Ten spin-½ electrons on Haldane's sphere at 2l = 13 with gate-screened repulsion in graphene's n = 1 level, total spin 4

N = 10 spin-½ electrons share the 14 orbitals of one Landau level on a sphere, a finite shell with l = 13/2. That is one flux quantum below the value 2l = (3/2) N − 1 of the singlet ν = 2/3 state. With n_m the number of pairs of angular momentum 2l − m (spin triplets for odd m, singlets otherwise), and Haldane's pseudopotentials V_m as coefficients,
H = 0.6963 n₀ + 0.4767 n₁ + 0.3538 n₂ + 0.2617 n₃ + 0.2183 n₄ + 0.1912 n₅ + 0.1726 n₆ + 0.1592 n₇ + 0.1493 n₈ + 0.142 n₉ + 0.1367 n₁₀ + 0.1329 n₁₁ + 0.1305 n₁₂ + 0.1294 n₁₃.
These are the rounded values for 1/r − 1/√(r² + 100) (in units of e²/εℓ) in graphene's n = 1 level (equal parts of n = 0 and n = 1), with r the chord in magnetic lengths ℓ and radius √6. There is no neutralizing background. Bound the lowest energy E with total spin S = 4.

Bounds are rounded outwards (lower ones down, upper ones up), and the certificate's constant down. Gaps come from the printed numbers, and the shares of the excess are rounded to sum to 100%.

The 14 numbers n_m ≥ 0 sum to 45, of which S(S + 1)/2 + 3N(N − 2)/8 = 40 are triplets. Spread evenly over the pair states they give 12.649, the mean energy of all 27,027 states with S = S_z = 4. The best S = 4 vector in 1,274 occupation states (0.2 s) gives E ≤ 11.754. Gaps to the upper bound are given as shares of the 0.895 gained below that mean.

Minimizing ⟨H⟩ over mean n_m, under conditions that every state obeys, bounds E from below. The rank-k density multipole has the square G_k = 10 + 2 Σ R_k(m) n_m ≥ 0, where the 6j symbol in R_k(m) = 14(−1)^m{13/2 13/2 13−m; 13/2 13/2 k} makes it a polynomial in x = (13 − m)(14 − m)/97.5 − 1: R₁ = x, R₂ = (195 x² + 2 x − 65)/128. The spin density gives G′_k = 30 + 2 (Σ_triplet − 3 Σ_singlet) R_k n_m ≥ 0.
With G₁ alone, the minimum 9.797 has n₃ = 15, n₄ = 5 and n₅ = 25, where R₁ ≈ 0.128, −0.077, −0.262 and G₁ = 0.
With G₁ and G₂ alone, the minimum 10.865 has n₁ ≈ 0.151, n₂ = 5, n₃ ≈ 29.24 and n₁₃ ≈ 10.61, where R₂ ≈ 0.050, −0.312, −0.481, 1.000 and G₁ = G₂ = 0.
With G₁, …, G₃ alone, the minimum 11.433 has n₁ ≈ 7.31, n₃ = 355/17, n₇ ≈ 3.45, n₈ = 5 and n₉ ≈ 8.36, where R₃ ≈ −0.356, −0.221, 0.411, 0.231, −0.043 and G₁ = G₂ = G₃ = 0.
With G₁, …, G₈ alone, the minimum 11.469 has n₁ ≈ 7.08, n₂ ≈ 1.69, n₃ ≈ 17.99, n₅ ≈ 1.44, n₆ ≈ 2.92, n₇ ≈ 2.03, n₈ ≈ 0.396 and n₉ ≈ 11.46, where R₈ ≈ −0.041, 0.168, −0.349, 0.105, −0.336, −0.083, 0.350, 0.188 and G₁ = G₂ = G₃ = G₆ = G₇ = G₈ = 0.
Each row gives the bound, and the multipole that its minimum violates most (relative to its constant term), both from unrounded n_m.
conditions | E ≥ | gap | worst multipole | time
G_k, k ≤ 1 | 9.797 | 219% | G₂ = −30 | 1 ms
G_k, k ≤ 2 | 10.865 | 99% | G₃ = −29 | 1 ms
G_k, k ≤ 3 | 11.433 | 36% | G₇ = −9.2 | 2 ms
G_k, k ≤ 4 | 11.433 | 36% | G₇ = −9.2 | 2 ms
G_k, k ≤ 5 | 11.433 | 36% | G₇ = −9.2 | 2 ms
G_k, k ≤ 6 | 11.433 | 36% | G₇ = −9.4 | 3 ms
G_k, k ≤ 8 | 11.469 | 32% | G₉ = −5.8 | 4 ms
G_k, k ≤ 10 | 11.476 | 31% | all ≥ 0 | 4 ms
all G_k, G′_k | 11.476 | 31% | all ≥ 0 | 10 ms
Onsager's choice, subtracting the potential's own multipole expansion, gives 11.444 (gap 35%).

A rounded certificate for the full linear program subtracts
0.1466 G₁ + 0.075 G₂ + 0.0224 G₃ + 0.0022 G₆ + 0.0043 G₇ + 0.0022 G₈ + 0.0014 G₉ + 0.0001 (triplets − 40)
from H, leaving the constant −2.53700 and pair energies ≥ 0.31136. So E ≥ 45·0.31136 − 2.53700 ≥ 11.474. The best trial state's excess of 0.280 over that sits, by unrounded values, in G₃ (43%), G₂ (27%), G₇ (9%), G₁ (7%), G₆ (4%) and G₈ (4%), with the other 6% in smaller terms. The unrounded certificate, which isn't printed, proves the stronger 11.476.

For cubic O, O†O + OO† has no three-body part, so it constrains the n_m too. Its positivity for O = a†a†a† (T1: 34 blocks up to 5×5, 90 ms) leaves the bound as it is. Adding O = a†a†a (T2: 39 blocks up to 14×14, 0.2 s) gives 11.584 (gap 19%). In all, 11.584 ≤ E ≤ 11.754, with the lower bound from the run with T2, whose own certificate isn't printed.

The mean n_m for m ≤ 9 at each optimum, and the structure factor from all the unrounded n_m (uncertified):
m | x | spread evenly | linear program | + T1, T2 | best trial
0 | 0.87 | 1.29 | 0 | 0.00 | 0.10
1 | 0.60 | 10.99 | 7.31 | 8.42 | 9.55
2 | 0.35 | 1.10 | 1.50 | 1.73 | 1.88
3 | 0.13 | 9.23 | 17.04 | 12.52 | 8.99
4 | −0.08 | 0.90 | 0.90 | 1.16 | 1.29
5 | −0.26 | 7.47 | 2.83 | 7.05 | 8.83
6 | −0.43 | 0.71 | 0 | 0.59 | 0.72
7 | −0.57 | 5.71 | 4.94 | 5.09 | 6.08
8 | −0.69 | 0.52 | 0.36 | 0.68 | 0.52
9 | −0.79 | 3.96 | 7.87 | 3.97 | 3.94
G_k/10 for k = 1, …, 12, linear program: 0, 0, 0, 0.61, 2.24, 0, 0, 0, 0, 1.08, 0.45, 0.16.
+ T1, T2: 0.00, 0.04, 0.16, 0.91, 0.90, 0.51, 0.34, 0.26, 0.37, 0.41, 0.52, 0.50.
Best trial: 0.01, 0.10, 0.53, 0.56, 0.47, 0.55, 0.61, 0.55, 0.44, 0.38, 0.38, 0.43.

The same conditions, spin by spin:
S | E ≥ | E ≤
0 | 11.601 | 11.720
1 | 11.600 | 11.716
2 | 11.596 | 11.730
3 | 11.591 | 11.730
4 | 11.584 | 11.754
5 | 11.585 | 11.771
No spin is excluded for the ground state. A Zeeman term −B S_z forces S = 5 when B > 0.187.